Relaxation rate of a birth–death process with cooperatively repressed production

A count n = 0, 1, 2, … rises by one at rate b(n) = 0.5n + 100/(n² + 1) (division + cooperatively repressed production) and falls by one at rate d(n) = 4n (decay). Bound the generator's gap Δ, with no cut-off on n.

Bounds are rounded outwards (lower ones down, upper ones up), and the constant B in Hardy's inequality is rounded up. Percentages come from the printed bounds.

For any observable f, the differences f(n+1) − f(n) decay under a tridiagonal matrix whose row n is −d(n), a(n) = b(n) + d(n+1), −b(n+1). Constants drop out, so its lowest level is Δ. A positive trial vector with successive ratios v(n) gives Chen's Barta-type bound Δ ≥ inf κ(n), κ = a(n) − d(n)/v(n−1) − b(n+1)v(n).
With v = 1, κ = (7n⁴ + 14n³ + 21n² + 414n + 214)/[2(n² + 1)(n² + 2n + 2)], and runs 53.5, 33.5, 13.5, 259/34, 5.54, 4.64, …. Its infimum is the limit n → ∞, so Δ ≥ 7/2.
With v = 3/2, κ = (13n⁵ + 65n⁴ + 117n³ − 457n² + 2504n + 678)/[12(n² + 1)(n² + 2n + 2)], and runs 28.25, 73/3, 125/12, 261/34, 7.70, 8.46, …. Its least value is at n = 3, so Δ ≥ 261/34.

From π(n+1)/π(n) = b(n)/d(n+1), the equilibrium π runs 0.0013, 0.033, 0.207, 0.362, 0.260, 0.103, 0.027, 0.0055, …, with median 3. Hardy's inequality gives Δ ≥ 1/(4B), where B is the largest product of a tail's probability and the resistance Σ1/(πb) between it and the median. From the unrounded π, the largest on each side are 0.2411 × 0.2301 for n ≤ 2 and 0.1364 × 0.7274 for n ≥ 5. So Δ ≥ 1/(4 × 0.0993) ≥ 2.51.

To force κ ≥ x, take p(n) = b(n+1)v(n) from the pivots p(n) = a(n) − x − b(n)d(n)/p(n−1):
n | b | d | a | p at x = 8.6, rounded down | at 8.7, up
0 | 100 | 0 | 104 | 95.4 | 95.3
1 | 50.5 | 4 | 58.5 | 47.78 | 47.69
2 | 21 | 8 | 33 | 20.88 | 20.78
3 | 11.5 | 12 | 27.5 | 12.29 | 12.16
4 | 134/17 | 16 | 474/17 | 9.02 | 8.811
5 | 165/26 | 20 | 789/26 | 7.674 | 7.242
6 | 211/37 | 24 | 1247/37 | 7.267 | 6.104
7 | 5.5 | 28 | 37.5 | 7.708 | 3.571
8 | 72/13 | 32 | 540/13 | – | −16.79
As p(7) ≥ (4/3)b(8), continue with v = 4/3. Then κ(8 + j) − 8.6 ≥ (25j⁵ + 892j⁴ + 12303j³ + 79320j² + 227494j + 209860)/[30(j² + 18j + 82)(j² + 16j + 65)] ≥ 0, so Δ ≥ 8.6. The pivot −16.79 shows that a finite block has a level at or below 8.7, so Δ ≤ 8.7.

The same two tests, with x optimized:
pivots kept | tail v | Δ ≥ | Δ ≤ | width over the best upper bound | seconds
2 | 3/2 | 7.67 | 54.5 | 543% | 0.2
4 | 8/5 | 7.72 | 16.4 | 101% | 0.2
6 | 11/8 | 8.561 | 9.83 | 15% | 0.2
7 | 13/10 | 8.611 | 9.05 | 5.1% | 0.2
9 | 11/9 | 8.6258 | 8.662 | 0.42% | 0.2
11 | 7/6 | 8.62684 | 8.6288 | 0.023% | 0.2
13 | 8/7 | 8.62686 | 8.62695 | 0.0010% | 0.2

So 8.62686 ≤ Δ ≤ 8.62695, a width of 0.0010% of the upper bound. Hardy reaches 29% of that bound, and v = 3/2 reaches 89%. The test function n has ⟨b⟩/Var n ≈ 13.19/1.295, about 1.18 times that bound (uncertified).